Weighted clusters for the SU(5) Heisenberg model on the Shastry–Sutherland lattice, J = (1, 1)

SU(5) spins, each with five colours, sit on the infinite Shastry–Sutherland lattice (a square lattice with orthogonal diagonal dimers, equivalent to the tiling 3².4.3.4). Its 2D cell has four sites (A1 to A4), and A2(−1,0) is A2 shifted by (−1,0) cells. Each cell's ten bonds form two symmetry classes:
class 1, J₁ = 1: A1–A2, A1–A2(−1,0), A1–A3, A1–A3(0,1), A2–A4, A2–A4(0,1), A3–A4, A3–A4(−1,0) (making a connected net)
class 2, J₂ = 1: A1–A4(−1,1), A2–A3 (making dimers)
H = Σ J Pᵢⱼ counts each bond once. Pᵢⱼ swaps two sites' colours. Bound the ground-state energy per site, e.

Bounds are rounded outwards (lower ones down, upper ones up), and a tiny safety margin can shift even round values. Unless stated otherwise, gaps and percentages come from the printed numbers.

Let p₁, p₂ be the means of ⟨P⟩ over each class. Then e = 2p₁ + 0.5 p₂. The contents of Young diagrams with at most five rows show 4p₁ + p₂ ≥ −4 on a five-arm star (A1, A2, A3, A2(−1,0), A3(0,1), A4(−1,1)). Multiplying by 0.5 gives e ≥ −2.0000.

Any state bounds e from above. These repeat a unit along the given cell vectors, perhaps with commuting or disjoint gates on top, so that interval arithmetic can evaluate them on the infinite lattice.
optimized unit | repeated by | e ≤
four unentangled spins | (1,0) (0,1) | 10⁻⁶
four 6-site clusters | (2,0) (0,3) | −0.9670
four 6-site clusters joined by eleven 2-site gates | (2,0) (0,3) | −0.9894

For Anderson's cluster bound, spread one cell's total couplings, 8 for p₁ and 2 for p₂, over the matching terms in a cluster, to make an operator W. Averaged over its symmetry copies, ⟨W⟩ = 4e in the ground state, so e ≥ λ/4 for its lowest eigenvalue λ. The weights can be tuned, and other terms added with weights that cancel over equivalent places, since neither changes that average. These are four of 28 clusters tried with tuned weights, each the best trade-off of bound and simplicity in its size range, except III, picked as a weaker contrast:
I, a class-2 bond with two of its six neighbours: A1, A4(−1,1), A2(−1,0), A3(0,1)
II, a class-1 bond with five of its seven neighbours: A1, A2, A3, A4(0,1), A3(0,1), A4, A1(1,0)
III, A1 with four of its five neighbours and two further sites: A1, A2, A3, A2(−1,0), A3(0,1), A2(0,1), A3(−1,0)
IV, A1 with its five neighbours and three further sites: A1, A4(−1,1), A2, A3, A4, A2(−1,0), A3(0,1), A4(−1,0), A4(0,1)

The table has certified lower bounds on e, with the number of free weights in brackets. The gap is from a row's best bound to the best trial state's energy, relative to 1.4894, that state's depth below the infinite-temperature energy 0.5.
cluster | sites | bonds by class | equal weights | tuned weights | added pair terms | added three-site terms | gap | seconds
I | 4 | 4+1 | −2.5001 | none free | none free | none free | 101% | <0.1
II | 7 | 8+2 | −1.9388 | −1.8353 (8) | −1.8174 (14) | −1.8041 (32) | 55% | 0.6
III | 7 | 4+3 | −2.2169 | −2.0829 (2) | −2.0811 (3) | −2.0811 (5) | 73% | 0.3
IV | 9 | 12+2 | −1.8898 | −1.6924 (6) | −1.6531 (12) | not run | 45% | 1
On IV, tuned weights close 22% of the gap from −1.8898 and added pair terms 4.4%.

Number the sites of IV from 1 to 9. Each row's terms share its weight evenly.
for | terms | equal weight | mean in a ground state of that W | tuned weight
p₁ | 1–3, 1–4 | 4/3 | −0.155 | 2.84
p₁ | 1–6, 1–7 | 4/3 | −0.848 | 2.22
p₁ | 2–6, 2–7 | 4/3 | −0.944 | −0.06
p₁ | 3–5, 4–5 | 4/3 | −0.935 | 0.73
p₁ | 3–9, 4–8 | 4/3 | −0.684 | 1.47
p₁ | 6–8, 7–9 | 4/3 | −0.769 | 0.8
p₂ | 1–2 | 1 | −0.913 | 1.26
p₂ | 3–4 | 1 | −0.865 | 0.74
Equal weights let p₁ be −0.944 on 2–6 but −0.155 on the equivalent 1–3. Tuning gives these two terms the weights −0.030 and 1.4, and both means become −0.633 in a mixture of the tuned W's lowest states. For the Young diagrams [2,2,2,2,1], [3,3,1,1,1], [4,2,1,1,1], [3,2,2,1,1], [5,1,1,1,1], W's lowest levels are −6.7703, −6.7644, −6.7488, −6.7305, −6.0556, and no other sector goes below the least of them. With these rounded weights, interval Cholesky factorization proves W ≥ −6.7703, so e ≥ −1.6926. The table's −1.6924 comes from a separate certificate, with the weights tuned to seven decimals.

That optimum still tells apart operators that the lattice makes equivalent. Added terms equalize the sets (a), (b) and (c) in turn, each the best of up to four tried, using four of the six further free weights.
set | added terms | mean just before its turn | weight
(a) | P on 2–8, 2–9 | 0.185 | 0.109
(a) | P on 3–6, 4–7 | 0.128 | 0.015
(a) | P on 5–8, 5–9 | −0.651 | −0.124
(b) | P on 1–8, 1–9 | −0.009 | 0.212
(b) | P on 3–7, 4–6 | −0.152 | −0.212
(c) | P on 1–5 | −0.048 | 0.154
(c) | P on 6–7 | −0.309 | −0.154
The eight earlier weights are now 2.624, 2.71, −0.173, 0.782, 1.598, 0.459, 1.304, 0.696. With this rounding, W ≥ −6.6144, so e ≥ −1.6536, a gain of 0.039. With unrounded weights, the three steps bring 81.5%, 5.8% and 12.7% of the gain. The table's −1.6531 comes from a separate certificate, with all twelve free weights tuned to seven decimals.

The best lower bound is the table's entry for IV with added pair terms, whose certificate isn't printed. So −1.6531 ≤ e ≤ −0.9894, which is 0.9894 to 1.6531 below the unentangled state's 0.
uncertified mean | optimum of cluster IV | best trial state | difference × coefficient in e
p₁ | −0.6270 | −0.3698 | 0.5144
p₂ | −0.7982 | −0.4998 | 0.1492
The last column adds up to 0.6636, which differs from cluster IV's gap of 0.6637 owing to rounding.

Retuning cluster II, without added terms, at other values of J₂ gives these bounds, beside its uncertified means:
J₂ | e ≥ | p₁ | p₂
0.25 | −1.5825 | −0.76 | −0.51
0.5 | −1.6527 | −0.75 | −0.62
0.75 | −1.7374 | −0.73 | −0.73
1.25 | −1.9422 | −0.70 | −0.88
1.5 | −2.0537 | −0.69 | −0.91
2 | −2.2848 | −0.67 | −0.94